Random pinning in a harmonic honeycomb lattice with second neighbours: the zero-point energy

Atoms of mass 1 on the infinite honeycomb lattice with second neighbours (short bonds to first and long bonds to second neighbours) have one displacement x each. A site has 3 short bonds and 6 long bonds. A bond costs ½K(x_i − x_j)², with K = 4 (short) and 1 (long), and each site has a tether 8x². Independently, with probability 2/3, each tether is removed.
Bound the quantum ground-state energy per atom, e, with ħ = 1.

Bounds and ranges, including those in percent, are rounded outwards (lower ends down, upper ends up). Gaps and other percentages come from the printed bounds.

Let ξ = 1 or 0 be the factor on a tether's stiffness, so that ξ_k = ⟨ξᵏ⟩ = 1/3 for every k ≥ 1. With D the force-constant matrix in mass-weighted coordinates, e = ½ tr √D per atom. This is 2.896254 to 2.896255 if every ξ = 1, and 2.054682 to 2.054713 if every ξ = 0. It is jointly concave in the ξ's and, as a trace norm, jointly convex in their square roots. By Jensen's inequality, the uniform crystal with ξ = 1/3 gives e ≤ 2.378, and that with ξ = 1/9 = ⟨√ξ⟩² gives e ≥ 2.171. Raising one ξ lowers D^(−1/2), and with it the slope of e in any other, so e is also concave in the probability. Two pure domains thus give e ≥ 1/3 × 2.896254 + 2/3 × 2.054682 ≥ 2.335.

At most μ₀ = 1 mode per atom can have ω > 0. The moments μ_k = tr Dᵏ per atom are sums over closed walks on the atoms. Staying has the weight (18 + 16ξ)/m, and stepping along a bond −K/m. Using one tether j times brings a factor ξ_j:
μ₁ = 18 + 16ξ₁ = 70/3
μ₂ = 378 + 576ξ₁ + 256ξ₂ = 1966/3
μ₃ = 8448 + 18144ξ₁ + 13824ξ₂ + 4096ξ₃ = 61408/3
μ₄ = 195162 + 540672ξ₁ + 552960ξ₂ + 27648ξ₁² + 294912ξ₃ + 65536ξ₄ = 2048782/3

Now 2e sums ω over the modes, and μ_k sums ω²ᵏ. By Hölder's inequality, e ≤ ½√(μ₀μ₁) ≤ 2.4153 and e ≥ ½√(μ₁³/μ₂) ≥ 2.2014. Polynomials that are nonnegative for ω ≥ 0 and have no odd power beyond ω, summed over the modes, do better:
(ω − 4)²(ω − 6)²(ω² + 20ω + 124) = ω⁶ − 128ω⁴ + 9328ω² − 48000ω + 71424 ≥ 0, so 96000e ≤ 71424μ₀ + 9328μ₁ − 128μ₂ + μ₃, or e ≤ 2.3507.
ω(ω − 4)²(ω − 6)²(31ω³ + 620ω² + 4444ω + 12000) = 31ω⁸ − 3368ω⁶ + 137968ω⁴ − 3200256ω² + 6912000ω ≥ 0, so 13824000e ≥ 3200256μ₁ − 137968μ₂ + 3368μ₃ − 31μ₄, or e ≥ 2.3168.

Such polynomials with n double roots need the moments up to μ_2n, and the best roots are Gauss nodes. The moments are exact, from an expansion in the fluctuations of ξ with the listed number of terms.
n | μ_2n/μ_(2n−1) | terms | e ≥ | e ≤ | gap/upper bound | seconds from n − 1 to n
2 | 33.4 | 50 | 2.3169 | 2.3494 | 1.4% | 0.004
3 | 35.8 | 215 | 2.3350 | 2.3432 | 0.35% | 0.007
4 | 37.0 | 878 | 2.33944 | 2.34221 | 0.12% | 0.01
5 | 37.6 | 3446 | 2.34108 | 2.34197 | 0.038% | 0.04
6 | 38.0 | 13286 | 2.34156 | 2.34190 | 0.015% | 0.1
8 | 38.5 | 188590 | 2.341826 | 2.341873 | 0.0020% | 2
10 | 38.8 | 2583161 | 2.341862 | 2.341871 | 0.00038% | 47
In all, 2.341862 ≤ e ≤ 2.341871.

The random mixture lies 0.284% to 0.286% above two pure domains. At other probabilities, with n = 9:
probability | μ₁ | μ₂ | e ≥ | e ≤ | excess over domains
0.1 | 32.4 | 1126.8 | 2.814093 | 2.814094 | 0.070% to 0.072%
0.25 | 30 | 1002 | 2.690289 | 2.690290 | 0.164% to 0.165%
0.5 | 26 | 794 | 2.482171 | 2.482175 | 0.270% to 0.271%
0.75 | 22 | 586 | 2.271060 | 2.271109 | 0.263% to 0.267%
0.9 | 19.6 | 461.2 | 2.142081 | 2.142323 | 0.15% to 0.17%